Bounds on Be₃¹⁰⁺ (equilateral triangle, R = 0.4 bohr) carried over from other molecules

Two electrons move in the continuum around fixed nuclei: Be(1), Be(2) and Be(3) form an equilateral triangle of side R, where R = 0.4. In atomic units Ĥ = h₁ + h₂ + 1/r₁₂, with h = −∇²/2 − 4/r_Be(1) − 4/r_Be(2) − 4/r_Be(3). Energies omit the nuclear repulsion, 3·16/0.4 = 120. The point group is D3h, with Be(1) at (0.23, 0, 0), Be(2) at (−0.12, 0.20, 0) and Be(3) at (−0.12, −0.20, 0). How well do certified results for other charges and sizes bound the energy E of its lowest singlet and triplet, with no new integral?

Bounds are rounded outwards (lower ones down, upper ones up), with L/κ and its weighted sum rounded down. Percentages come from the printed numbers.

Let another molecule have the certified lower bound L, and fit on some of these centres when enlarged κ times. Scaling gives κT − ΣZ/r + 1/r₁₂ ≥ L/κ with its charges Z, where T is the kinetic energy. Averaging over equivalent placings shares those charges out. From a library of solved molecules of comparable charge and size, a linear program picks some, with weights w that use no more repulsion than Ĥ has (Σw ≤ 1), and leave a share t = 1 − Σwκ ≥ 0 of T. If charges totalling z are still missing, they and tT are bounded like a hydrogenic atom, which costs z²/t for singlets and 5z²/(8t) for triplets. Then E is at least Σ wL/κ less that cost. Each row names a molecule, its charges and the centres that it is put on, and κ is the first two centres' distance here over that in the molecule (rounded up if irrational).

singlets of diatomics | L | κ | Z at Be(1) | L/κ | w
B₂⁸⁺ (5, 5) on Be(1), Be(2) | −51.931 | 0.4/0.4 = 1 | 10/3 | −51.931 | 0.3
B₂⁸⁺ (5, 5) on Be(1), Be(2) | −43.009 | 0.4/0.6 = 2/3 | 10/3 | −64.514 | 0.45
F₂¹⁶⁺ (9, 9) on Be(1), Be(2) | −163.698 | 0.4/0.25 = 1.6 | 6 | −102.312 | 0.25
weighted sum |  | 1 | 4 | −70.1886 | 1

No charge is missing, so E ≥ −70.1886.

singlets of up to three centres | L | κ | Z at Be(1) | L/κ | w
C₂¹⁰⁺ (6, 6) on Be(1), Be(2) | −93.208 | 0.4/0.2 = 2 | 4 | −46.604 | 1/46
Li₃⁷⁺ (3, 3, 3) on Be(1), Be(2), Be(3) | −34.335 | 0.4/0.5 = 0.8 | 3 | −42.919 | 15/23
C₃¹⁶⁺ (6, 6, 6) on Be(1), Be(2), Be(3) | −127.582 | 0.4/0.3 = 4/3 | 6 | −95.687 | 15/46
weighted sum |  | 1 | 4 | −60.2061 | 1

No charge is missing, so E ≥ −60.2061. From above, the library's best singlet trial function for this shape, that of Li₃⁷⁺ (3, 3, 3) on Be(1), Be(2), Be(3), with κ = 0.8, has T ≤ 14.731, 1/r₁₂ ≤ 2.302 and Σ1/r ≥ 5.707 at Be(1)/Be(2)/Be(3), so E ≤ 14.731/0.8² + (2.302 − 12·5.707)/0.8 ≤ −59.710.

triplets of diatomics | L | κ | Z at Be(1) | L/κ | w
BBe⁷⁺ (5, 4) on Be(1), Be(2) | −32.201 | 0.4/0.6 = 2/3 | 3 | −48.302 | 18/31
B₂⁸⁺ (5, 5) on Be(1), Be(2) | −42.280 | 0.4/0.4 = 1 | 10/3 | −42.280 | 3/31
F₂¹⁶⁺ (9, 9) on Be(1), Be(2) | −136.442 | 0.4/0.25 = 1.6 | 6 | −85.277 | 10/31
weighted sum |  | 1 | 4 | −59.6467 | 1

No charge is missing, so E ≥ −59.6467.

triplets of up to three centres | L | κ | Z at Be(1) | L/κ | w
C₂¹⁰⁺ (6, 6) on Be(1), Be(2) | −67.590 | 0.4/0.2 = 2 | 4 | −33.795 | 1/46
Li₃⁷⁺ (3, 3, 3) on Be(1), Be(2), Be(3) | −27.222 | 0.4/0.5 = 0.8 | 3 | −34.028 | 15/23
C₃¹⁶⁺ (6, 6, 6) on Be(1), Be(2), Be(3) | −103.887 | 0.4/0.3 = 4/3 | 6 | −77.916 | 15/46
weighted sum |  | 1 | 4 | −48.3343 | 1

No charge is missing, so E ≥ −48.3343. From above, the library's best triplet trial function for this shape, that of Li₃⁷⁺ (3, 3, 3) on Be(1), Be(2), Be(3), with κ = 0.8, has T ≤ 16.567, 1/r₁₂ ≤ 1.456 and Σ1/r ≥ 5.027 at Be(1)/Be(2)/Be(3), so E ≤ 16.567/0.8² + (1.456 − 12·5.027)/0.8 ≤ −47.699.

Solving this system directly shows the losses. In brackets is each bound's distance from the direct upper bound, relative to the ionization energy (the ion's ground energy, from a separate trial function, less this level's upper bound: −31.444 + 59.799 = 28.355 for ¹A₁′, −31.444 + 47.807 = 16.363 for ³E′):

spin | direct enclosure | direct, without electron repulsion | carried lower bounds | carried upper bound
singlet | [−59.7996893, −59.7996787] | −62.894 (11%) | −70.1886 (37%), −60.2061 (1.4%) | −59.710 (0.32%)
triplet | [−47.8078101, −47.8077668] | −49.748 (12%) | −59.6467 (72%), −48.3343 (3.2%) | −47.699 (0.66%)

The carried bounds alone put the triplet at least 11.3757 above the singlet.